⁸²Ge in the f5/2–p3/2–p1/2–g9/2 shell model with a Gaussian force, spin 0

⁸²Ge is modelled as four protons outside an inert ⁷⁸Ni core, in the finite basis of the orbits 0f5/2, 1p3/2, 1p1/2 and 0g9/2 at ε = 0, 1.1, 2.5 and 4 MeV. They interact only through the force v exp(−r₁₂²/(0.8 b)²), for oscillator orbitals of length b, with v = −32 MeV in spin singlets and 16 MeV in triplets. Bound E, the lowest of the 28 levels with spin I = 0 and either parity.

Bounds are rounded outwards (lower ones down, upper ones up). Gaps come from the printed numbers.

Some diagonal elements of the interaction V, in MeV:
f5/2–f5/2, J = 0, 2, 4: −0.78, −0.17, −0.02
f5/2–p3/2, J = 1…4: 0.40, 0.10, 0.10, −0.36
f5/2–p1/2, J = 2, 3: −0.30, 0.17
p3/2–p3/2, J = 0, 2: −1.16, −0.17
p3/2–p1/2, J = 1, 2: 0.29, −0.64
p1/2–p1/2, J = 0: −0.43
Between J = 0 pairs in f5/2, p3/2, p1/2, g9/2, V ≈ [−0.78, −0.50, −0.29, −1.40; −0.50, −1.16, −1.03, −0.56; −0.29, −1.03, −0.43, −0.47; −1.40, −0.56, −0.47, −1.01].

Average over all determinants of (f5/2)⁴. Pair counts times means of the unrounded V are 6·(−0.121) for f5/2–f5/2. With Σε = 0, this centroid, taken without regard to spin, is −0.73.

H is the sum over 6 pairs of V + (ε₁ + ε₂)/3, whose lowest eigenvalues are at least −2.042 (J = 0⁺), −0.615 (J = 2⁺), −0.349 (J = 0⁺) and −0.202 (J = 4⁺). So E ≥ 6·(−2.042) ≥ −12.26. By Yang's bound one pair state holds at most 4·20/(2·22) = 20/11 pairs, so filling the multiplets gives E ≥ (20/11)·(−2.042) + (46/11)·(−0.615) ≥ −6.29.

Minimizing ⟨H⟩ over two-body density matrices that obey necessary conditions gives a lower bound. Coupled to good angular momentum, the matrix has 65 entries, with ⟨I²⟩ = 0. D, Q and G require ⟨O†O⟩ ≥ 0 for O = aa, a†a† and a†a, and T1 and T2 require ⟨O†O + OO†⟩ ≥ 0 for a†a†a† and a†a†a, in blocks labelled by the rank and parity of O. Where a row's optimum clearly violates a block not yet imposed, one is named.
conditions | blocks, largest size | E ≥ | gap | violated eigenvalue | time
D | 13, 6 | −8.6524 | 440% | G(1⁺): −0.64 | 30 ms
DQ | 26, 6 | −8.6524 | 440% | G(1⁺): −0.64 | 50 ms
DG | 29, 9 | −2.2645 | 4.5% | T2(3/2⁻): −0.014 | 0.1 s
DQG | 42, 9 | −2.2645 | 4.5% | T2(3/2⁻): −0.014 | 0.1 s
+T1 | 63, 16 | −2.2645 | 4.5% | T2(3/2⁻): −0.014 | 0.3 s
+T2 | 88, 50 | −2.2029 | 0.32% | – | 1 s
From above, seniority 0 (9 states, 7 ms) gives −2.1553 and diagonalization in the better parity sector (365 states, 30 ms) gives −2.1982. So −2.2029 ≤ E ≤ −2.1982 MeV, with the lower bound from the +T2 row, whose own certificate isn't printed. Gaps to that upper bound are shares of 1.4682 MeV, the trial state's gain below the centroid.

In the trial state, the DQG certificate's squares make up its gap of 0.0663 MeV (D 60%, G 40%). Of its 16 G blocks, these matter most. Listed, from unrounded values, are the lowest eigenvalue at the DQ optimum, the MeV lost if the block is dropped, its squares' value in the trial state, and the main transitions in its leading square (where that is well determined).
block | eigenvalue | loss | value | transitions
(1⁺) | −0.64 | 1.1 | 0.01 | –
(2⁻) | −0.19 | 0.12 | 0.004 | 97% g9/2→f5/2
(3⁺) | −0.64 | 0.12 | 0.01 | 93% g9/2→g9/2, 6% f5/2→f5/2
(3⁻) | −0.12 | 0.0071 | 0.002 | 50% g9/2→f5/2, 44% g9/2→p3/2, 6% p3/2→g9/2

The orbits' occupations (uncertified), and the number of pairs in the fullest J = 0 state:
optimum | f5/2 | p3/2 | p1/2 | g9/2 | pairs
DQ | 1.64 | 1.28 | 0.39 | 0.68 | 4.70
DQG | 3.45 | 0.38 | 0.06 | 0.12 | 1.46
+T1 | 3.45 | 0.38 | 0.06 | 0.12 | 1.46
+T2 | 3.47 | 0.36 | 0.05 | 0.12 | 1.48
seniority 0 | 3.45 | 0.38 | 0.05 | 0.12 | 1.49
diagonalization | 3.47 | 0.36 | 0.05 | 0.12 | 1.48

The lowest level of each of these spins, with the same H, has these two lower bounds and upper bound:
I | DQG | +T2 | E ≤
0 | −2.27 | −2.21 | −2.19
2 | −2.12 | −1.97 | −1.17
4 | −1.71 | −1.32 | −0.97
6 | −0.83 | −0.24 | 0.23
8 | 0.66 | 1.29 | 2.78
10 | 2.65 | 3.28 | 3.63
Above the I = 0 level, I = 2 lies at 0.22 to 1.04, I = 4 lies at 0.87 to 1.24 and I = 6 lies at 1.95 to 2.44 MeV, and I = 8 and 10 lie above it too.